Choosing operators to bound an observable: 5 electrons in 5 orbitals of HOCH₂···H···AlH₂ with H1 1.80 Å from C and 1.60 Å from Al

The reacting complex HOCH₂···H···AlH₂, with H1 1.80 Å from C and 1.60 Å from Al, in a straight line. We keep 5 electrons in 5 atom-centred combinations of ROHF/cc-pVDZ orbitals of the doublet, and freeze the other 28. They are 1 = s(H1), 2 = sp(Al→H1), 3 = p(O), 4 = sp(C), 5 = p(Al).

Let a_p and b_p remove an up and a down electron from orbital p, and E_pq = a_p†a_q + b_p†b_q. Then H = Σ h_pq E_pq + ½ Σ (pq|rs) (E_pq E_rs − δ_qr E_ps) is defined by these rounded integrals, with h_pq = h_qp and (pq|rs) = (qp|rs) = (rs|pq). Any others are set to zero. That can drop small repulsion integrals, apart from their mean field, which we add to h. With that and the rounding, this H is only a model of the active space. Energies are in millihartree.
h11 = −1621, h22 = −1067, h33 = −1932, h44 = −1645, h55 = −885, h12 = −293, h13 = −7, h14 = −130, h15 = 1, h23 = 7, h24 = 4, h25 = −1, h34 = 77, h35 = 1
(11|11) = 811, (11|22) = 368, (11|33) = 198, (11|44) = 343, (11|55) = 253, (22|22) = 386, (22|33) = 145, (22|44) = 198, (22|55) = 306, (33|33) = 765, (33|44) = 323, (33|55) = 124, (44|44) = 635, (44|55) = 158, (55|55) = 312
(12|12) = 14, (14|14) = 7, (15|15) = 2, (25|25) = 42, (34|34) = 3
(11|12) = 12, (11|13) = −2, (11|14) = −4, (11|24) = −5, (11|34) = 5, (22|12) = 23, (22|14) = −5, (22|24) = −7, (33|12) = 5, (33|14) = −3, (33|23) = 2, (33|24) = 4, (33|34) = −2, (44|12) = 3, (44|24) = 12, (44|34) = 8, (55|12) = 4, (55|14) = −2, (55|24) = −4
(12|14) = −2

E₀ is the lowest energy of this finite-basis H for 5 electrons with total spin 1/2. ⟨H⟩ is linear in the moments γ_pq = ⟨E_pq⟩ and Γ(pq|rs) = ⟨E_pq E_rs⟩ − δ_qr γ_ps, the spin-free one- and two-electron reduced density matrices (RDMs). As H is real, we can take the state to be real, with γ_pq = γ_qp and Γ(pq|rs) = Γ(rs|pq) = Γ(qp|sr). Minimizing ⟨H⟩ over all values of the moments that meet a chosen set of necessary conditions is a semidefinite program, and gives a lower bound (the variational 2-RDM method, or bootstrap).

Our operators are the excitations E_pq, the triplet excitations M_pq = √6 b_p†a_q, the singlet pairs S_pq = b_q a_p + b_p a_q, the triplet pairs T_pq = √6 a_q a_p, the hole pairs S† and T†, and c_p = √2 a_p and c†. The square roots only clear fractions. Averaging a state over all directions of its spin leaves γ and Γ unchanged, so we always do so, for trial states too. Then γ and Γ determine the averages of our operators' products. Normal ordering gives
⟨E_pq†E_rs⟩ = δ_pr γ_qs + Γ(qp|rs)
⟨M_pq†M_rs⟩ = 3δ_pr γ_qs − Γ(qp|rs) − 2Γ(qs|rp)
⟨S_pq†S_rs⟩ = Γ(pr|qs) + Γ(ps|qr)
⟨T_pq†T_rs⟩ = Γ(pr|qs) − Γ(ps|qr)
For holes, add 2δ_pq w_rs + 2δ_rs w_pq − δ_ps w_rq − δ_rq w_ps to each Γ(pq|rs), where w = δ − γ.

The N-representability conditions that we impose are:
- Sum rules, two for the number of electrons and one for the total spin: Σ γ_pp = 5, Σ_r Γ(pq|rr) = 4γ_pq and Σ Γ(pq|qp) = −4.
- Box bounds: 0 ≤ γ_pp ≤ 2, 0 ≤ Γ(pp|qq) ≤ 4, and any other γ is within ±1 and Γ within ±2.
- ⟨A†A⟩ ≥ 0 for each single operator A above.
- The square O†O has ⟨O†O⟩ ≥ 0 for every real combination O of the operators in a chosen basis, so that their moment matrix ⟨A†B⟩ is positive semidefinite. It has a block for each type of operator, and the constant 1 counts as type E. Complete blocks give the P (S, T), Q (S†, T†) and G (E, M) conditions.

This H is small enough to diagonalize, so we do that first. To make a trial state, we take the main kets of the exact lowest state, and optimize and round their amplitudes. This trial state, which we don't normalize, gives an upper bound. In its kets, pq creates the singlet pair a_p†b_q† + a_q†b_p†, pp creates a_p†b_p†, and a lone p creates a_p†.
ψ = 100|11 33 4⟩ + 94|12 33 4⟩ + 70|22 33 4⟩ − 33|33 44 1⟩ − 32|33 44 2⟩ − 29|11 33 2⟩ + 22|12 44 3⟩ + 21|11 44 3⟩ + 21|22 33 1⟩ − 19|14 33 2⟩ + 18|22 44 3⟩ + 8|11 34 2⟩ − 4|13 44 2⟩ − 4|22 34 1⟩ − 3|33 55 4⟩ + 2|11 23 4⟩ + 2|14 22 3⟩
Its energy is U ≈ −5674.919, and its correlation energy, counted from the determinant of its most occupied natural orbitals, is 13.1. The orbitals hold 1.12, 0.86, 1.95, 1.07 and 0.00 electrons. By the gap we mean U minus the lower bound, and by a gain or loss a rise or fall of the lower bound. We also solve with complete blocks beforehand, and use that bound and E₀ to judge our progress and decide when to stop.

We want to bound X = γ34 in the lowest state with this number and spin. It is the bond order between orbitals 3 and 4, and is −0.214 in ψ. That lowest state has ⟨H⟩ ≤ U, so we add that to the conditions, and find the least and the greatest X that they allow. We start from 47 operators, add 7 by a greedy search for the energy's bound, and drop 9 that add little to it. That gives this basis:
Complete blocks: c
Block E: all but E13, E15, E23, E25, E35, E45, E51, E52, E53, E54 and E55
Block M: M11, M12, M21, M22, M33, M34, M43, M44, M55
Block S: S11, S22, S33, S34, S44, S55
Block S†: S11†, S12†, S14†, S22†, S33†, S34†, S44†
Block c†: c3†, c4†, c5†

We first find the interval that complete blocks allow, so that we can stop if ours gets nearly as narrow. At each step we look for single operators or groups of up to three that would rule out the solution at either end, and shortlist them by cheap estimates that use ψ. We try each candidate by solving for both ends again, and keep the one that narrows the interval most per operator. Those that we show or work through are picked afterwards: the winner, the best for each end and for the energy, and a sample that favours the better ones. We give each with the lowest eigenvalue that its block would have at each end's solution, and with what it would gain for the energy's own lower bound. The ends are rounded outwards, and their rises and falls follow from the rounded ends. Choices are made before rounding, and ties or very near ties are broken arbitrarily. Gains, losses and computed bounds follow from the rounded gaps, so a very small gain or loss shows as zero. Moments, matrix entries, weights and other diagnostics are each rounded from unrounded values, so they can disagree in the last digits, or show as zero when small. Numbers are computed in floating point unless they are called proved. Proved bounds are also rounded outwards, and the proof rounds U up. By the minimizer we mean the optimal moments, taken near their analytic centre if they aren't unique.

Step 1. Now −0.378 ≤ X ≤ −0.079, and the gap is 10.23. We try 24 candidates, and show 7.
The solution with the least X has Γ(11|14) = 0.24 (0.17 in ψ; coefficient −8 in ⟨H⟩, counting every term with this moment) and Γ(12|41) = 0.39 (0.29 in ψ; coefficient −4 in ⟨H⟩). For A = M11, B = M21 and C = M41,
⟨A†A⟩ = 3γ11 − 3Γ(11|11) = 1.84
⟨A†B⟩ = −3Γ(11|12) = −1.60, ⟨B†B⟩ = 3γ11 − 2Γ(11|22) − Γ(12|21) = 1.57
⟨A†C⟩ = −3Γ(11|14) = −0.72, ⟨B†C⟩ = −2Γ(11|24) − Γ(12|41) = −0.11, ⟨C†C⟩ = 3γ11 − 2Γ(11|44) − Γ(14|41) = 1.44
So O = A + B + 0.5C has ⟨O†O⟩ = −0.26, against 0.049 in ψ.
add | eigenvalue at the least X | at the greatest | rise of the least X | fall of the greatest | gain for the energy
E23 | −0.026 | −0.0048 | 0.009 | 0.004 | 0.92
M14 | −0.20 | −0.18 | 0.026 | 0.030 | 3.70
M24 | −0.28 | −0.24 | 0.035 | 0.034 | 4.35
M41 | −0.20 | −0.040 | 0.011 | 0.005 | 0.89
S23 | −0.00085 | −0.022 | 0.000 | 0.003 | 0.09
S23† | −0.034 | −0.073 | 0.000 | 0.002 | 0.13
T12, T24 | −0.087 | −0.090 | 0.016 | 0.020 | 2.51
We keep M24, which moves an electron from sp(C) to sp(Al→H1) and flips its spin.

Step 2. Now −0.343 ≤ X ≤ −0.113, and the gap is 5.88. We try 24 candidates, and show 6.
The solution with the greatest X has γ22 = 0.844 (0.863 in ψ). For A = M12, B = M22 and C = M42,
⟨A†A⟩ = 3γ22 − 2Γ(11|22) − Γ(12|21) = 0.808
⟨A†B⟩ = −3Γ(12|22) = −1.104, ⟨B†B⟩ = 3γ22 − 3Γ(22|22) = 1.77
⟨A†C⟩ = −Γ(12|24) − 2Γ(14|22) = −0.432, ⟨B†C⟩ = −3Γ(22|24) = −0.07, ⟨C†C⟩ = 3γ22 − 2Γ(22|44) − Γ(24|42) = 1.44
So O = A + 0.6B + 0.3C has ⟨O†O⟩ = −0.034, against 0.016 in ψ.
add | at the least | at the greatest | rise | fall | energy
E13 | −0.032 | −0.016 | 0.020 | 0.010 | 1.41
M42 | −0.18 | −0.16 | 0.014 | 0.007 | 0.92
S13 | −0.0030 | −0.019 | 0.001 | 0.003 | 0.11
S14 | −0.066 | −0.037 | 0.007 | 0.004 | 0.38
S13†, S23†, S24† | −0.10 | −0.14 | 0.009 | 0.008 | 0.81
c2† | −0.000043 | −0.0015 | 0.000 | 0.001 | 0.01
We keep E13, which moves an electron from p(O) to s(H1).

Step 3. Now −0.323 ≤ X ≤ −0.123, and the gap is 4.47. We try 21 candidates, and show 7.
The solution with the least X has γ22 = 0.850 (0.863 in ψ) and Γ(11|22) = 0.624 (0.614 in ψ). For A = M12, B = M22 and C = M42,
⟨A†A⟩ = 3γ22 − 2Γ(11|22) − Γ(12|21) = 0.80
⟨A†B⟩ = −3Γ(12|22) = −1.138, ⟨B†B⟩ = 3γ22 − 3Γ(22|22) = 1.72
⟨A†C⟩ = −Γ(12|24) − 2Γ(14|22) = −0.42, ⟨B†C⟩ = −3Γ(22|24) = −0.02, ⟨C†C⟩ = 3γ22 − 2Γ(22|44) − Γ(24|42) = 1.31
So O = A + 0.6B + 0.3C has ⟨O†O⟩ = −0.088, against 0.016 in ψ.
add | at the least | at the greatest | rise | fall | energy
E23 | −0.030 | −0.018 | 0.005 | 0.002 | 0.23
M41 | −0.23 | −0.13 | 0.010 | 0.005 | 0.53
M42 | −0.20 | −0.15 | 0.013 | 0.004 | 0.59
S14 | −0.074 | −0.035 | 0.007 | 0.003 | 0.31
S23† | −0.018 | −0.0053 | 0.001 | 0.001 | 0.01
T12, T14 | −0.010 | −0.010 | 0.000 | 0.001 | 0.06
T34†, T35†, T45† | −0.51 | −0.29 | 0.000 | 0.000 | 0.02
We keep M42, which moves an electron from sp(Al→H1) to sp(C) and flips its spin.

Step 4. Now −0.310 ≤ X ≤ −0.127, and the gap is 3.88. We try 21 candidates, and show 7.
The solution with the least X has γ45 = −0.12 (0.00 in ψ; coefficient 0 in ⟨H⟩) and γ35 = −0.13 (0.00 in ψ; coefficient 2 in ⟨H⟩). For A = T34†, B = T35† and C = T45†,
⟨A†A⟩ = 6 − 3γ33 − 3γ44 + Γ(33|44) − Γ(34|43) = 0.00
⟨A†B⟩ = −3γ45 + Γ(33|45) − Γ(34|53) = 0.26, ⟨B†B⟩ = 6 − 3γ33 − 3γ55 + Γ(33|55) − Γ(35|53) = 0.31
⟨A†C⟩ = 3γ35 + Γ(34|45) − Γ(35|44) = −0.29, ⟨B†C⟩ = −3γ34 + Γ(34|55) − Γ(35|54) = 0.92, ⟨C†C⟩ = 6 − 3γ44 − 3γ55 + Γ(44|55) − Γ(45|54) = 2.71
So O = A − 0.9B + 0.4C has ⟨O†O⟩ = −0.68, against 0.11 in ψ.
add | at the least | at the greatest | rise | fall | energy
E23 | −0.013 | −0.010 | 0.003 | 0.002 | 0.16
M13 | −0.026 | −0.0069 | 0.008 | 0.002 | 0.33
M23 | −0.025 | −0.0077 | 0.006 | 0.002 | 0.30
M32 | −0.048 | −0.049 | 0.004 | 0.003 | 0.26
S35 | −0.22 | −0.10 | 0.000 | 0.000 | 0.00
T34†, T35†, T45† | −0.35 | −0.17 | 0.000 | 0.000 | 0.00
c1†, c2† | −0.0062 | −0.0030 | 0.001 | 0.001 | 0.05
We keep M13, which moves an electron from p(O) to s(H1) and flips its spin.

Step 5. Now −0.302 ≤ X ≤ −0.129, and the gap is 3.55. We try 22 candidates, and show 10.
The solution with the greatest X has Γ(14|33) = 0.68 (0.62 in ψ; coefficient −6 in ⟨H⟩) and γ33 = 1.981 (1.950 in ψ). For A = S13†, B = S34† and C = S14†,
⟨A†A⟩ = 2 − γ11 − γ33 + Γ(11|33) + Γ(13|31) = 0.0120
⟨A†B⟩ = −γ14 + Γ(13|34) + Γ(14|33) = −0.0049, ⟨B†B⟩ = 2 − γ33 − γ44 + Γ(33|44) + Γ(34|43) = 0.0072
⟨A†C⟩ = −γ34 + Γ(11|34) + Γ(13|41) = 0.0826, ⟨B†C⟩ = −γ13 + Γ(13|44) + Γ(14|43) = −0.058, ⟨C†C⟩ = 2 − γ11 − γ44 + Γ(11|44) + Γ(14|41) = 0.609
So O = A − 0.9B − 0.2C has ⟨O†O⟩ = −0.0029, against 0.010 in ψ.
add | at the least | at the greatest | rise | fall | energy
E45 | −0.18 | −0.092 | 0.000 | 0.001 | 0.02
M23 | −0.012 | −0.012 | 0.000 | 0.001 | 0.02
M31 | −0.033 | −0.015 | 0.000 | 0.001 | 0.02
M32 | −0.030 | −0.045 | 0.002 | 0.003 | 0.17
M35 | −0.35 | −0.17 | 0.000 | 0.000 | 0.00
S13 | −0.0025 | −0.00042 | 0.000 | 0.001 | 0.00
S14 | −0.035 | −0.018 | 0.002 | 0.002 | 0.11
S13† | −0.0075 | −0.016 | 0.000 | 0.001 | 0.02
T15, T25 | −0.0030 | 0.0034 | 0.000 | 0.000 | 0.00
c1† | −0.00087 | 0 | 0.000 | 0.000 | 0.01
We keep M32, which moves an electron from sp(Al→H1) to p(O) and flips its spin.

Step 6. Now −0.300 ≤ X ≤ −0.132, and the gap is 3.38. We try 24 candidates, and show 6.
The solution with the least X has Γ(12|34) = −0.30 (−0.21 in ψ; coefficient 0 in ⟨H⟩). For A = M32, B = M41 and C = M44,
⟨A†A⟩ = 3γ22 − 2Γ(22|33) − Γ(23|32) = 0.1700
⟨A†B⟩ = −2Γ(12|34) − Γ(14|32) = 0.4531, ⟨B†B⟩ = 3γ11 − 2Γ(11|44) − Γ(14|41) = 1.403
⟨A†C⟩ = −Γ(23|44) − 2Γ(24|43) = −0.144, ⟨B†C⟩ = 3γ14 − 3Γ(14|44) = 0.371, ⟨C†C⟩ = 3γ44 − 3Γ(44|44) = 2.52
So O = A − 0.35B + 0.1C has ⟨O†O⟩ = −0.0049, against 0.025 in ψ.
add | at the least | at the greatest | rise | fall | energy
E45 | −0.16 | −0.084 | 0.000 | 0.000 | 0.01
M23 | −0.049 | −0.00057 | 0.001 | 0.000 | 0.03
M41 | −0.033 | −0.022 | 0.004 | 0.002 | 0.20
S14 | −0.030 | −0.018 | 0.003 | 0.002 | 0.13
S13† | −0.0033 | −0.00085 | 0.000 | 0.000 | 0.00
S24† | −0.012 | −0.012 | 0.001 | 0.001 | 0.09
We keep M41, which moves an electron from s(H1) to sp(C) and flips its spin.

Step 7. Now −0.296 ≤ X ≤ −0.134, and the gap is 3.18. We try 25 candidates, and show 5.
The solution with the least X has Γ(33|33) = 1.80 (1.90 in ψ). For A = S33†, B = S23† and C = S14†,
⟨A†A⟩ = 4 − 4γ33 + 2Γ(33|33) = 0.000
⟨A†B⟩ = −2γ23 + 2Γ(23|33) = −0.0028, ⟨B†B⟩ = 2 − γ22 − γ33 + Γ(22|33) + Γ(23|32) = 0.030
⟨A†C⟩ = 2Γ(13|43) = −0.013, ⟨B†C⟩ = Γ(12|43) + Γ(13|42) = −0.129, ⟨C†C⟩ = 2 − γ11 − γ44 + Γ(11|44) + Γ(14|41) = 0.56
So O = A + 0.9B + 0.2C has ⟨O†O⟩ = −0.010, against 0.0015 in ψ.
add | at the least | at the greatest | rise | fall | energy
E23 | −0.0053 | −0.0016 | 0.000 | 0.000 | 0.04
M14 | −0.012 | −0.015 | 0.003 | 0.004 | 0.27
M23 | −0.010 | −0.0024 | 0.000 | 0.000 | 0.03
S13 | −0.0017 | −0.000006 | 0.000 | 0.000 | 0.01
S23† | −0.0072 | −0.0072 | 0.001 | 0.001 | 0.08
We keep M14, which moves an electron from sp(C) to s(H1) and flips its spin.

Step 8. Now −0.293 ≤ X ≤ −0.138, and the gap is 2.906. We try 24 candidates, and show 8.
The solution with the greatest X has Γ(25|54) = −0.008 (0.000 in ψ; coefficient 0 in ⟨H⟩), Γ(24|55) = 0.008 (0.000 in ψ; coefficient −8 in ⟨H⟩), Γ(22|55) = 0, Γ(25|52) = 0, Γ(44|55) = 0.004 and Γ(45|54) = −0.004. For O = T25 − 0.8 T45,
⟨O†O⟩ = [Γ(22|55) − Γ(25|52)] + 0.64[Γ(44|55) − Γ(45|54)] − 1.6[Γ(24|55) − Γ(25|54)] = 0.000 + 0.005 − 0.026 = −0.021, against 0.0004 in ψ.
add | at the least | at the greatest | rise | fall | energy
S14 | −0.012 | −0.017 | 0.002 | 0.002 | 0.107
M31 | −0.022 | −0.015 | 0.003 | 0.001 | 0.125
M35 | −0.25 | −0.15 | 0.000 | 0.000 | 0.000
M45 | −0.15 | −0.18 | 0.000 | 0.000 | 0.000
S24† | −0.018 | −0.010 | 0.002 | 0.001 | 0.130
T25, T45 | −0.013 | −0.013 | 0.002 | 0.002 | 0.154
T13†, T34†, T35† | −0.052 | −0.14 | 0.000 | 0.000 | 0.000
T14†, T34† | −0.00053 | 0.0003 | 0.000 | 0.000 | 0.000
We keep S14, which takes a singlet pair from s(H1) and sp(C).

Step 9. Now −0.291 ≤ X ≤ −0.140, and the gap is 2.799. We try 23 candidates, and show 9.
The solution with the greatest X has Γ(12|55) = 0.0027 (0.0000 in ψ; coefficient 8 in ⟨H⟩) and Γ(15|52) = −0.0008 (0.0000 in ψ; coefficient 0 in ⟨H⟩). For A = T25 and B = T15,
⟨A†A⟩ = Γ(22|55) − Γ(25|52) = 0
⟨A†B⟩ = Γ(12|55) − Γ(15|52) = 0.0035, ⟨B†B⟩ = Γ(11|55) − Γ(15|51) = 0.009
So O = A − 0.4B has ⟨O†O⟩ = −0.0014, against 0 in ψ.
add | at the least | at the greatest | rise | fall | energy
E23 | −0.0069 | −0.0033 | 0.001 | 0.001 | 0.067
E35 | −0.11 | −0.078 | 0.001 | 0.001 | 0.079
E45 | −0.10 | −0.078 | 0.000 | 0.000 | 0.000
S13 | −0.014 | −0.0044 | 0.003 | 0.002 | 0.181
S23 | −0.012 | −0.0037 | 0.002 | 0.001 | 0.151
S45 | −0.12 | −0.11 | 0.000 | 0.000 | 0.000
S13† | −0.0090 | −0.0070 | 0.001 | 0.001 | 0.071
S23† | −0.013 | −0.012 | 0.001 | 0.001 | 0.090
T15, T25 | −0.00036 | −0.0012 | 0.000 | 0.000 | 0.000
We keep S13, which takes a singlet pair from s(H1) and p(O).

Step 10. Now −0.2876 ≤ X ≤ −0.1421, and the gap is 2.618. We try 22 candidates, and show 10.
The solution with the least X has Γ(11|33) = 2.13 (2.19 in ψ) and γ44 = 1.096 (1.065 in ψ). For A = S13† and B = S44†,
⟨A†A⟩ = 2 − γ11 − γ33 + Γ(11|33) + Γ(13|31) = 0.058
⟨A†B⟩ = 2Γ(14|34) = −0.095, ⟨B†B⟩ = 4 − 4γ44 + 2Γ(44|44) = 0.123
So O = A + 0.7B has ⟨O†O⟩ = −0.015, against 0.0058 in ψ.
add | at the least | at the greatest | rise | fall | energy
E23 | −0.0081 | −0.0046 | 0.0014 | 0.0011 | 0.088
E45 | −0.094 | −0.075 | 0.0001 | 0.0000 | 0.003
M15 | −0.10 | −0.093 | 0.0000 | 0.0000 | 0.000
M23 | −0.025 | −0.012 | 0.0018 | 0.0016 | 0.121
M31 | −0.050 | −0.042 | 0.0032 | 0.0021 | 0.198
M45 | −0.13 | −0.14 | 0.0000 | 0.0000 | 0.000
S13† | −0.016 | −0.010 | 0.0040 | 0.0018 | 0.195
T15, T25 | 0.0002 | −0.0037 | 0.0000 | 0.0004 | 0.007
T13†, T34† | −0.0014 | 0.0007 | 0.0002 | 0.0000 | 0.000
T14†, T34† | −0.0027 | 0.0004 | 0.0008 | 0.0000 | 0.010
We keep S13†, which puts a singlet pair into s(H1) and p(O).

Step 11. Now −0.2836 ≤ X ≤ −0.1439, and the gap is 2.423. We try 22 candidates, and show 8.
The solution with the greatest X has Γ(15|15) = −0.041 (−0.014 in ψ; coefficient 2 in ⟨H⟩), Γ(15|25) = 0 (−0.015 in ψ; coefficient 0 in ⟨H⟩), Γ(11|11) = 0.52, Γ(11|12) = 0.523, Γ(11|22) = 0.61, Γ(12|21) = 0.48 and Γ(55|55) = 0.004. For O = S55 + 0.6 S11 − 0.6 S12,
⟨O†O⟩ = 2Γ(55|55) + 0.72Γ(11|11) + 0.36[Γ(11|22) + Γ(12|21)] + 2.4Γ(15|15) − 2.4Γ(15|25) − 1.44Γ(11|12) = 0.008 + 0.374 + 0.392 − 0.098 + 0.000 − 0.753 = −0.077, against 0.024 in ψ.
add | at the least | at the greatest | rise | fall | energy
E15 | −0.052 | −0.052 | 0.0001 | 0.0000 | 0.000
E45 | −0.092 | −0.079 | 0.0000 | 0.0000 | 0.000
M31 | −0.053 | −0.029 | 0.0018 | 0.0009 | 0.103
S12 | −0.073 | −0.064 | 0.0014 | 0.0022 | 0.136
S35 | −0.14 | −0.077 | 0.0000 | 0.0000 | 0.000
S23† | −0.0054 | −0.0027 | 0.0005 | 0.0002 | 0.023
T13†, T34† | −0.00094 | 0.0003 | 0.0001 | 0.0000 | 0.000
c2† | −0.00076 | −0.000001 | 0.0002 | 0.0000 | 0.006
We keep S12, which takes a singlet pair from s(H1) and sp(Al→H1).

Step 12. Now −0.2822 ≤ X ≤ −0.1461, and the gap is 2.287. We try 21 candidates, and show 8.
The solution with the least X has Γ(33|33) = 1.82 (1.90 in ψ). For A = S33†, B = S24† and C = S14†,
⟨A†A⟩ = 4 − 4γ33 + 2Γ(33|33) = 0.001
⟨A†B⟩ = 2Γ(23|43) = −0.004, ⟨B†B⟩ = 2 − γ22 − γ44 + Γ(22|44) + Γ(24|42) = 0.369
⟨A†C⟩ = 2Γ(13|43) = −0.015, ⟨B†C⟩ = −γ12 + Γ(12|44) + Γ(14|42) = −0.440, ⟨C†C⟩ = 2 − γ11 − γ44 + Γ(11|44) + Γ(14|41) = 0.551
So O = A + 0.5B + 0.4C has ⟨O†O⟩ = −0.011, against 0.0034 in ψ.
add | at the least | at the greatest | rise | fall | energy
E23 | −0.0025 | −0.00054 | 0.0005 | 0.0001 | 0.015
M15 | −0.10 | −0.088 | 0.0000 | 0.0000 | 0.000
M45 | −0.13 | −0.13 | 0.0000 | 0.0000 | 0.000
S35 | −0.15 | −0.077 | 0.0000 | 0.0000 | 0.000
S24† | −0.012 | −0.0084 | 0.0018 | 0.0020 | 0.122
T15, T25 | −0.0044 | −0.0059 | 0.0004 | 0.0009 | 0.039
T14†, T34† | −0.0013 | 0.0004 | 0.0001 | 0.0000 | 0.001
c1† | −0.00067 | −0.000001 | 0.0001 | 0.0000 | 0.005
We keep S24†, which puts a singlet pair into sp(Al→H1) and sp(C).

Step 13. Now −0.2804 ≤ X ≤ −0.1481, and the gap is 2.165. We try 22 candidates, and show 8.
The solution with the least X has γ45 = −0.04 (0.00 in ψ; coefficient 0 in ⟨H⟩) and γ35 = −0.09 (0.00 in ψ; coefficient 2 in ⟨H⟩). For A = E35, B = E34 and C = E33,
⟨A†A⟩ = γ55 + Γ(35|53) = 0
⟨A†B⟩ = γ45 + Γ(34|53) = −0.041, ⟨B†B⟩ = γ44 + Γ(34|43) = 0.10
⟨A†C⟩ = γ35 + Γ(33|35) = −0.16, ⟨B†C⟩ = γ34 + Γ(33|34) = −0.56, ⟨C†C⟩ = γ33 + Γ(33|33) = 3.73
So O = A + 0.8B + 0.2C has ⟨O†O⟩ = −0.10, against 0.051 in ψ.
add | at the least | at the greatest | rise | fall | energy
E35 | −0.10 | −0.074 | 0.0015 | 0.0008 | 0.073
M15 | −0.091 | −0.090 | 0.0000 | 0.0000 | 0.000
M23 | −0.019 | −0.0029 | 0.0005 | 0.0004 | 0.027
S55† | −0.0026 | −0.0029 | 0.0008 | 0.0008 | 0.055
T15, T25 | −0.0022 | −0.0034 | 0.0001 | 0.0004 | 0.015
T25, T35 | −0.00066 | −0.00023 | 0.0000 | 0.0001 | 0.004
T25, T45 | −0.010 | −0.0074 | 0.0020 | 0.0018 | 0.114
T34†, T35†, T45† | −0.14 | −0.12 | 0.0000 | 0.0000 | 0.000
We keep E35, which moves an electron from p(Al) to p(O).

Step 14. Now −0.2789 ≤ X ≤ −0.1489, and the gap is 2.092. We try 21 candidates, and show 8.
The solution with the greatest X has Γ(25|54) = −0.005 (0.000 in ψ; coefficient 0 in ⟨H⟩) and Γ(24|55) = 0.004 (0.000 in ψ; coefficient −8 in ⟨H⟩). For A = T25 and B = T45,
⟨A†A⟩ = Γ(22|55) − Γ(25|52) = 0
⟨A†B⟩ = Γ(24|55) − Γ(25|54) = 0.010, ⟨B†B⟩ = Γ(44|55) − Γ(45|54) = 0.006
So O = A − 0.7B has ⟨O†O⟩ = −0.011, against 0.0003 in ψ.
add | at the least | at the greatest | rise | fall | energy
M31 | −0.036 | −0.018 | 0.0015 | 0.0005 | 0.070
S45 | −0.12 | −0.10 | 0.0000 | 0.0000 | 0.001
S23† | −0.0023 | −0.0019 | 0.0008 | 0.0004 | 0.043
S35†, S45† | −0.089 | −0.073 | 0.0000 | 0.0000 | 0.000
S55† | −0.0026 | −0.0028 | 0.0008 | 0.0006 | 0.049
T25, T45 | −0.0091 | −0.0072 | 0.0018 | 0.0017 | 0.102
T13†, T34† | −0.00086 | 0.0002 | 0.0002 | 0.0000 | 0.001
T14†, T34† | −0.0013 | 0.0001 | 0.0004 | 0.0000 | 0.005
We keep M31, which moves an electron from s(H1) to p(O) and flips its spin.

Step 15. Now −0.2774 ≤ X ≤ −0.1494, and the gap is 2.022. We try 21 candidates, and show 9.
The solution with the least X has Γ(15|55) = −0.033 (0.000 in ψ; coefficient 0 in ⟨H⟩), γ55 = 0.007, Γ(11|55) = 0.01, Γ(15|51) = −0.01 and Γ(55|55) = 0.004. For O = M15 − M55,
⟨O†O⟩ = [3γ55 − 2Γ(11|55) − Γ(15|51)] + [3γ55 − 3Γ(55|55)] + 6Γ(15|55) = 0.011 + 0.009 − 0.198 = −0.178, against 0.001 in ψ.
add | at the least | at the greatest | rise | fall | energy
E15 | −0.060 | −0.048 | 0.0001 | 0.0001 | 0.004
E53 | −0.00017 | −0.00011 | 0.0003 | 0.0003 | 0.013
M15 | −0.12 | −0.10 | 0.0000 | 0.0000 | 0.000
M53 | −0.0038 | −0.0025 | 0.0000 | 0.0000 | 0.000
S23† | −0.00076 | −0.00026 | 0.0003 | 0.0001 | 0.009
S35† | −0.061 | −0.063 | 0.0000 | 0.0001 | 0.000
S55† | −0.0031 | −0.0028 | 0.0008 | 0.0006 | 0.039
T25, T45 | −0.010 | −0.0077 | 0.0022 | 0.0021 | 0.129
T14†, T34† | −0.0010 | 0.0001 | 0.0002 | 0.0000 | 0.003
We keep T25 and T45.

Step 16. Now −0.2752 ≤ X ≤ −0.1515, and the gap is 1.893. We try 21 candidates, and show 8.
The solution with the least X has Γ(33|33) = 1.83 (1.90 in ψ). For A = S33†, B = S23† and C = S44†,
⟨A†A⟩ = 4 − 4γ33 + 2Γ(33|33) = 0.00037
⟨A†B⟩ = −2γ23 + 2Γ(23|33) = 0.00200, ⟨B†B⟩ = 2 − γ22 − γ33 + Γ(22|33) + Γ(23|32) = 0.0292
⟨A†C⟩ = 2Γ(34|34) = 0.00594, ⟨B†C⟩ = 2Γ(24|34) = 0.0571, ⟨C†C⟩ = 4 − 4γ44 + 2Γ(44|44) = 0.1216
So O = A + 0.3B − 0.2C has ⟨O†O⟩ = −0.00017, against 0.00091 in ψ.
add | at the least | at the greatest | rise | fall | energy
E45 | −0.082 | −0.060 | 0.0001 | 0.0003 | 0.011
E53 | −0.00025 | −0.00018 | 0.0002 | 0.0003 | 0.015
M51 | −0.0062 | −0.0044 | 0.0000 | 0.0000 | 0.000
S23† | −0.00053 | −0.00040 | 0.0002 | 0.0001 | 0.007
S55† | −0.0024 | −0.0027 | 0.0003 | 0.0004 | 0.018
T13†, T34†, T35† | −0.013 | −0.028 | 0.0000 | 0.0000 | 0.000
T14†, T34† | −0.00031 | 0.0007 | 0.0000 | 0.0000 | 0.000
T34†, T35†, T45† | −0.072 | −0.057 | 0.0000 | 0.0001 | 0.000
We keep S55†, which puts a singlet pair into p(Al).

We have added 17 operators. We stop here to keep the program small. A greedy search for the energy's bound, in which we allow larger groups, would have added E13, E35, M13, M14, M24, M31, M32, M41, M42, S12, S13, S14, S24, S13†, S24† and S55† instead. It takes one more step, which we undo because it gains less per operator than this search's threshold for a last step, about 1.3% of the gap. For X the threshold was 0.4% of the interval's width, so the comparison isn't on equal terms.
basis | least X | greatest X | energy's gap
chosen for X | −0.275 | −0.151 | 1.875
chosen for the energy | −0.274 | −0.155 | 1.712
complete | −0.266 | −0.161 | 1.338

For a proof, we bound H + fX from below with our basis, where 1/|f| is about the multiplier of the energy condition at each end. The certificates, rounded to rational numbers and verified in exact arithmetic, prove that in every state with this number and spin:
⟨H⟩ + 65X ≥ −5692.79, so ⟨H⟩ ≤ −5674.91 gives X ≥ −0.276.
⟨H⟩ − 58X ≥ −5666.11, so ⟨H⟩ ≤ −5674.91 gives X ≤ −0.151.
So we have proved −0.276 ≤ X ≤ −0.151 in the lowest state of this H with this number and spin. The exact state from our earlier diagonalization has X ≈ −0.214.